H₅⁴⁺ as a trigonal bipyramid: a two-sided bound from Temple's inequality, with the next level bounded by Sturmians

An electron moves around these fixed nuclei, with positions (x, y, z) in bohr:
  1: charge 1 at (0.462, 0, 0)
  2: charge 1 at (−0.231, 0.4, 0)
  3: charge 1 at (−0.231, −0.4, 0)
  4: charge 1 at (0, 0, 0.656)
  5: charge 1 at (0, 0, −0.656)
E is the ground-state energy. In atomic units, without the constant repulsion between the nuclei, H = −∇²/2 + V, where V is the sum over the nuclei of −(charge)/(distance from the nucleus). Write Δ for ∇².
A variational calculation with many Gaussians gives E ≈ −5.391 (computed). It guides the search, but the proof does not rely on it. The task is to bound E from both sides, without a basis set. Proved bounds are rounded outwards at each step, and the window comes from the printed bounds.

Let E₁ be the next level among states that are even in y and z, as the lowest one is. On these states (H − E)(H − E₁) ≥ 0, as no level lies between. For a trial state with mean ⟨H⟩ < E₁ and variance σ² = ⟨H²⟩ − ⟨H⟩², that gives
  ⟨H⟩ − σ²/(E₁ − ⟨H⟩) ≤ E ≤ ⟨H⟩ (Temple's inequality).
E₁ may be replaced by a proved lower bound that is still above ⟨H⟩, but not by a variational estimate, which is too high. So first bound E₁ from below.

Let T = (k² − ∇²)/2. By the Birman–Schwinger principle, H has as many levels below −k²/2 as −kT⁻¹V has eigenvalues above k. For one nucleus of charge Z, that operator's eigenvalues are Z/n, and its eigenfunctions are the Sturmians of shell n, which are hydrogen-like orbitals that all have the exponent k. Keep the shells n ≤ N on each nucleus, and raise its other eigenvalues to Z/(N + 1). In the inner product ⟨f|T|g⟩, that gives
  −kT⁻¹V ≤ C + F,
where the number C is the sum of Z/(N + 1) over the nuclei, and F is the sum of Z(1/n − 1/(N + 1)) times the projection on each shell that is kept. F has finite rank, so its eigenvalues are those of a small matrix of the Sturmians' overlaps. These are polynomials times exponentials, such as (1 + kR) exp(−kR) for two 1s Sturmians a distance R apart. If C plus F's second largest eigenvalue on these states is at most k, then E₁ ≥ −k²/2. Each step tries one more shell on each group of nuclei, up to N = 3, and keeps the best if it gains enough. Here are the smallest such k, rounded up, as shells are added, where N is listed for the groups of nuclei {1, 2, 3} and {4, 5}:
  N | size of the matrix | C | k | F's two largest eigenvalues | −k²/2, rounded down
  1, 1 | 3 | 2.500 | 2.84 | 1.132, 0.331 | −4.1
  2, 1 | 8 | 2.000 | 2.59 | 1.684, 0.583 | −3.4 (kept)
  1, 2 | 6 | 2.167 | 2.59 | 1.500, 0.420 | −3.4
  3, 1 | 18 | 1.750 | 2.55 | 1.944, 0.791 | −3.3
  2, 2 | 11 | 1.667 | 2.4 | 2.061, 0.724 | −2.9 (kept)
One more step, not shown, raises the bound by less than 5% of its distance from the computed E, so it is not kept. At k = 2.4, the condition was verified in interval arithmetic, which proves E₁ ≥ −2.9.

Terms that are alike share a coefficient, and are written as sums:
  Σ is over all the nuclei
  Σ_B is over nuclei 4 and 5
  Σ_K is over the pairs (1, 2), (1, 3) and (2, 3), 0.80 apart
  Σ_L is over the pairs (1, 4), (1, 5), (2, 4), (2, 5), (3, 4) and (3, 5), 0.80 apart
  Σ_T is over the triple (1, 2, 3)
  Σ_U is over the triples (1, 2, 4), (1, 2, 5), (1, 3, 4), (1, 3, 5), (2, 3, 4) and (2, 3, 5)
Inside a sum, a, b and d are the electron's distances from the first, second and third nucleus. So |∇a| = 1 and Δa = 2/a, and c = ∇a·∇b is the cosine of the angle between the directions to the two nuclei. Also r² = x² + y² + z².

Now take ψ = P, with P a combination of Slater-like functions, so that Hψ = VP − ΔP/2. The variance is the mean square of Hψ/ψ − ⟨H⟩, the deviation of the local energy. The tables of regions show where that is large, but do not steer the search. Each round scans a fixed list of functions, with exponents and constants sized from the variational calculation, skipping any that are nearly combinations of those in use. Of the candidates that do not raise ⟨H⟩ too far, it keeps the one that gives the least σ². The others shown are sampled afterwards, favouring a low σ² or ⟨H⟩ but leaving out near-ties with the one kept. These rounds are only computed, and the last state is then treated rigorously.

Using the computed E, draw an exponent at random near 0.9√(−2E), and round it. Start with equal orbitals on all the nuclei, P = Σ(exp(−2.8a)).
Then ⟨H⟩ ≈ −5.26 and σ² ≈ 4.9. Temple's correction is about 4.9/2.4 ≈ 2.0.

Round 1. The variance comes from these regions:
  region | probability | share of σ² | mean deviation there
  within 0.3 of nucleus 1, 2 or 3 | 15% | 46% | 1.3
  within 0.3 of nucleus 4 or 5 | 9% | 40% | 2.3
  in between | 72% | 14% | −0.6
  over 1 from every nucleus | 4% | under 0.5% | 0.21
Some of the candidates have these Laplacians:
  f = exp(−4√(1 + r²)), Δf = (16r²/(1 + r²) + 4r²/((1 + r²)√(1 + r²)) − 12/√(1 + r²)) exp(−4√(1 + r²)).
  f = Σ_K(ab exp(−1.4a − 1.4b)), Δf = Σ_K((2a/b + 2b/a − 2.8a(2 + c) − 2.8b(2 + c) + 2c + 3.92ab(1 + c)) exp(−1.4a − 1.4b)).
  f = Σ_L((a − b)² exp(−1.4a − 1.4b)), Δf = Σ_L((4(a − b)/a − 2.8(a − b)²/a − 4(a − b)/b − 2.8(a − b)²/b + 4(1 − c) + 3.92(1 + c)(a − b)²) exp(−1.4a − 1.4b)).
  f = Σ_L((a² − b²) exp(−10a)), Δf = Σ_L((−60a + 20b²/a + 100a² − 100b² + 40bc) exp(−10a)).
With the coefficients that minimize σ² for each of the 87 candidates, the results include:
  function | its coefficient | ⟨H⟩ | σ²
  exp(−4√(1 + r²)) | 120 | −5.3891 | 0.0742
  Σ_K(ab exp(−1.4a − 1.4b)) | 1.7 | −5.0019 | 1.77
  Σ_L((a − b)² exp(−1.4a − 1.4b)) | −0.90 | −5.3816 | 0.226
  Σ_L((a² − b²) exp(−10a)) | 0.16 | −5.2834 | 3.01
  Σ_U(exp(−0.94a − 0.94b − 0.94d)) | 5.0 | −5.3881 | 0.0200
Keep Σ_U(exp(−0.94a − 0.94b − 0.94d)). Rounded, P = Σ(exp(−2.8a)) + 5 Σ_U(exp(−0.94a − 0.94b − 0.94d)).
Then ⟨H⟩ ≈ −5.3881 and σ² ≈ 0.020. Temple's correction is about 0.020/2.5 ≈ 0.0080.

Round 2. The variance comes from these regions:
  region | probability | share of σ² | mean deviation there
  within 0.3 of nucleus 1, 2 or 3 | 15% | 25% | −0.12
  within 0.3 of nucleus 4 or 5 | 7% | 14% | 0.12
  in between | 74% | 35% | −0.01
  over 1 from every nucleus | 4% | 26% | 0.34
Some of the candidates have these Laplacians:
  f = Σ_B(exp(−2.8a)/(0.5 + a)), Δf = Σ_B((−5.6/(a(0.5 + a)) + 7.84/(0.5 + a) − 2/(a(0.5 + a)²) + 5.6/(0.5 + a)² + 2/(0.5 + a)³) exp(−2.8a)).
  f = Σ_L(exp(−2.8b)/(2 + a)), Δf = Σ_L((−5.6/(b(2 + a)) + 7.84/(2 + a) − 2/(a(2 + a)²) + 5.6c/(2 + a)² + 2/(2 + a)³) exp(−2.8b)).
With the coefficients that minimize σ² for each of the 86 candidates, the results include:
  function | its coefficient | ⟨H⟩ | σ²
  exp(−4√(1 + r²)) | 53 | −5.3898 | 0.0132
  Σ_B(exp(−2.8a)/(0.5 + a)) | −0.064 | −5.3883 | 0.0164
  Σ_L(exp(−2.8b)/(2 + a)) | −0.19 | −5.3886 | 0.0155
  Σ_T(abd exp(−0.94a − 0.94b − 0.94d)) | −1.0 | −5.3902 | 0.0114
Keep Σ_T(abd exp(−0.94a − 0.94b − 0.94d)). Rounded, P = Σ(exp(−2.8a)) + 5.4 Σ_U(exp(−0.94a − 0.94b − 0.94d)) − Σ_T(abd exp(−0.94a − 0.94b − 0.94d)).
Then ⟨H⟩ ≈ −5.3902 and σ² ≈ 0.011. Temple's correction is about 0.011/2.5 ≈ 0.0044.

Round 3. The variance comes from these regions:
  region | probability | share of σ² | mean deviation there
  within 0.3 of nucleus 1, 2 or 3 | 16% | 28% | −0.06
  within 0.3 of nucleus 4 or 5 | 7% | 25% | 0.14
  in between | 74% | 44% | within ±0.005
  over 1 from every nucleus | 3% | 3% | 0.03
Some of the candidates have these Laplacians:
  f = Σ_K((a + b) exp(−1.4a − 1.4b)), Δf = Σ_K((2/a − 2.8(a + b)/a + 2/b − 2.8(a + b)/b − 5.6(1 + c) + 3.92(1 + c)(a + b)) exp(−1.4a − 1.4b)).
  f = Σ_K(b² exp(−2.8a) + a² exp(−2.8b)), Δf = Σ_K((6 − 5.6b²/a + 7.84b² − 11.2bc) exp(−2.8a) + (6 − 5.6a²/b + 7.84a² − 11.2ac) exp(−2.8b)).
  f = Σ_B(a² exp(−10a)), Δf = Σ_B((6 − 60a + 100a²) exp(−10a)).
  f = Σ_K(b exp(−2.8a) + a exp(−2.8b)), Δf = Σ_K((2/b − 5.6b/a + 7.84b − 5.6c) exp(−2.8a) + (2/a − 5.6a/b + 7.84a − 5.6c) exp(−2.8b)).
  f = Σ_L(exp(−1.4a − 1.4b)/(a + b)), Δf = Σ_L((−2.8/(a(a + b)) − 2.8/(b(a + b)) + 3.92(1 + c)/(a + b) − 2/(a(a + b)²) − 2/(b(a + b)²) + 5.6(1 + c)/(a + b)² + 4(1 + c)/(a + b)³) exp(−1.4a − 1.4b)).
  f = Σ_K((a² − b²) exp(−4a) + (b² − a²) exp(−4b)), Δf = Σ_K((−24a + 8b²/a + 16a² − 16b² + 16bc) exp(−4a) + (8a²/b − 24b − 16a² + 16ac + 16b²) exp(−4b)).
With the coefficients that minimize σ² for each of the 85 candidates, the results include:
  function | its coefficient | ⟨H⟩ | σ²
  Σ_K((a + b) exp(−1.4a − 1.4b)) | 0.45 | −5.39045 | 0.00604
  Σ_K(b² exp(−2.8a) + a² exp(−2.8b)) | 0.14 | −5.39072 | 0.00639
  Σ_B(a² exp(−10a)) | 1.5 | −5.39018 | 0.0112
  Σ_K(b exp(−2.8a) + a exp(−2.8b)) | 0.15 | −5.39077 | 0.00623
  Σ_B(exp(−2.8a)/(0.5 + a)) | −0.058 | −5.39047 | 0.00876
  Σ_L(exp(−1.4a − 1.4b)/(a + b)) | −0.23 | −5.39062 | 0.00418
  Σ_K((a² − b²) exp(−4a) + (b² − a²) exp(−4b)) | −0.12 | −5.39063 | 0.00800
Keep Σ_L(exp(−1.4a − 1.4b)/(a + b)). Rounded, P = Σ(exp(−2.8a)) + 4.5 Σ_U(exp(−0.94a − 0.94b − 0.94d)) − Σ_T(abd exp(−0.94a − 0.94b − 0.94d)) − 0.23 Σ_L(exp(−1.4a − 1.4b)/(a + b)).
Then ⟨H⟩ ≈ −5.3906 and σ² ≈ 0.0042. Temple's correction is about 0.0042/2.5 ≈ 0.0017.
One more round finds a smaller σ², but it is below the search's preset floor on σ², so that state is not kept, and the search stops.

For the last state kept, integration with interval arithmetic on boxes, with separate bounds at the nuclei and far away, gives −5.39076 ≤ ⟨H⟩ ≤ −5.39048 and σ² ≤ 0.00424. Temple's correction is at most 0.00424/2.49 ≤ 0.00171, which proves −5.39247 ≤ E ≤ −5.39048, a window of 0.0020.